Entropy of a five-state model with exclusions up to second neighbours on the square lattice

Each site of the infinite square lattice is in one of the states a, b, c, d, e. Horizontal, vertical and diagonal neighbours may not form the pairs be, ce, dd or de, in either order. All allowed configurations have weight 1. Bound κ = lim Z^(1/N), where Z sums these weights on a rectangle of N sites with free boundaries. The entropy per site is ln κ.

Bounds are rounded outwards (lower ones down, upper ones up), and the gaps between them come from the printed numbers.

Let λₙ and μₙ be the growth factors of Z per row on an open strip and on a cylinder, with rows of n sites. Building Z column by column instead uses a matrix S that is symmetric, because the weights are mirror symmetric. Rayleigh's principle for S, with half of a strip as trial vector, gives κ^(n−m) ≥ λₙ/λₘ for odd m < n, and tr Sⁿ gives κⁿ ≤ μₙ for even n (Calkin–Wilf).

Each growth factor is the top eigenvalue of a transfer matrix T. Rows equivalent under spatial symmetry or exchanging b with c form one class, as do those joined by a slash, which continue alike. Entry (i, j) sums the weights of all rows of class j that can follow one of class i. Rows that are forbidden, or that nothing can follow, are left out.

Strip of 1, on a, b, d, e: T = [1 2 1 1; 1 2 1 0; 1 2 0 0; 1 0 0 1] has the characteristic factor x⁴ − 4x³ − x² + 5x + 2, so λ₁ ≈ 3.8931.
Strip of 2, on aa, ab/bb/bc, ad/bd, ae/ee: T = [1 8 6 3; 1 8 6 0; 1 8 0 0; 1 0 0 3] maps (30, 29, 20, 3) to (391, 382, 262, 39), so 39/3 ≤ λ₂ ≤ 382/29. Numerically, λ₂ ≈ 13.142. Closing it changes nothing, so μ₂ = λ₂.
Strip of 3, on aaa, aab, aad, aae, aba/abb/abc/bab/bac/bbb/bbc/bcb, abd/bad/bbd/bcd, ada/adb/bdb/bdc/dad/dbd, aea/aee/eae/eee, bae, dae: T = [1 4 2 2 22 16 12 5 4 2; 1 4 2 1 22 16 12 0 2 1; 1 4 1 1 22 8 0 0 2 0; 1 2 1 2 0 0 0 5 2 1; 1 4 2 0 22 16 12 0 0 0; 1 4 1 0 22 8 0 0 0 0; 1 4 0 0 22 0 0 0 0 0; 1 0 0 2 0 0 0 5 0 0; 1 2 1 1 0 0 0 0 2 1; 1 2 0 1 0 0 0 0 2 0] maps (174, 172, 123, 16, 171, 122, 99, 5, 15, 12) to (8151, 8068, 5769, 740, 8010, 5723, 4624, 231, 699, 564), so 231/5 ≤ λ₃ ≤ 564/12. Numerically, λ₃ ≈ 46.850.
Cylinder of 3, on aaa, aab/abb/abc/bbb/bbc, aad/abd/bbd/bcd, aae/aee/eee: T = [1 26 27 7; 1 26 27 0; 1 26 0 0; 1 0 0 7] maps (294, 293, 181, 8) to (12855, 12799, 7912, 350), so 12799/293 ≤ μ₃ ≤ 350/8. Numerically, μ₃ ≈ 43.692.
Cylinder of 4, on aaaa, aaab, aaad, aaae, aabb/aabc/abab/abac/abbb/abbc/abcb/bbbb/bbbc/bbcc/bcbc, aabd/abad/abbd/abcd/abdb/abdc/bbbd/bbcd/bcbd, aaee/aeae/aeee/eeee, abae, adad/adbd/bdbd/bdcd, adae: T = [1 8 4 4 72 104 11 8 18 4; 1 8 4 1 72 104 0 2 18 1; 1 8 1 1 72 26 0 2 0 0; 1 2 1 4 0 0 11 2 0 1; 1 8 4 0 72 104 0 0 18 0; 1 8 1 0 72 26 0 0 0 0; 1 0 0 4 0 0 11 0 0 0; 1 2 1 1 0 0 0 2 0 1; 1 8 0 0 72 0 0 0 0 0; 1 2 0 1 0 0 0 2 0 0], so μ₄ ≈ 157.38.

Each eigenvalue lies between a Rayleigh quotient and the largest ratio (Tv)ᵢ/vᵢ of a positive vector (Collatz–Wielandt), and what follows uses those enclosures unrounded, or the exact values. The table takes the best m, and gives the least gap so far in ln κ over the entropy, Δ ≈ 1.26 per site. The time at n = 5 includes finding μ₅.
n | m | κ ≥ | κ ≤ | gap/Δ | time
2 | 1 | 3.3758 | 3.6253 | 5.7% | <0.01 s
3 | 1 | 3.4690 | – | 3.5% | <0.01 s
4 | 3 | 3.5276 | 3.5419 | 0.32% | 0.01 s
5 | 3 | 3.5346 | – | 0.16% | 0.06 s
6 | 5 | 3.5367 | 3.5384 | 0.038% | 0.5 s
7 | 5 | 3.53762 | – | 0.017% | 0.4 s
8 | 7 | 3.537879 | 3.538062 | 0.0041% | 14 s

Parity matters here: λ₃/λ₂ = 3.565 exceeds κ and μ₃^(1/3) = 3.522 is below κ. The trial vector may also weight the states a, b, c, d, e along each side of the strip: (3, 3, 3, 2, 0) lifts √(λ₃/λ₁) from 3.46903 to 3.53747, and (3, 6, 0, 2, 0) lifts √(λ₅/λ₃) from 3.534643 to 3.538016.

Altogether 3.538016 ≤ κ ≤ 3.538062, so 1.263566 ≤ ln κ ≤ 1.263580. With activities exp(∓0.02) for state a, μ₈ gives κ ≤ 3.517001 and κ ≤ 3.559542. By convexity, with κ ≥ 3.538016, its share ρ of the sites obeys 0.2978 ≤ ρ ≤ 0.3033.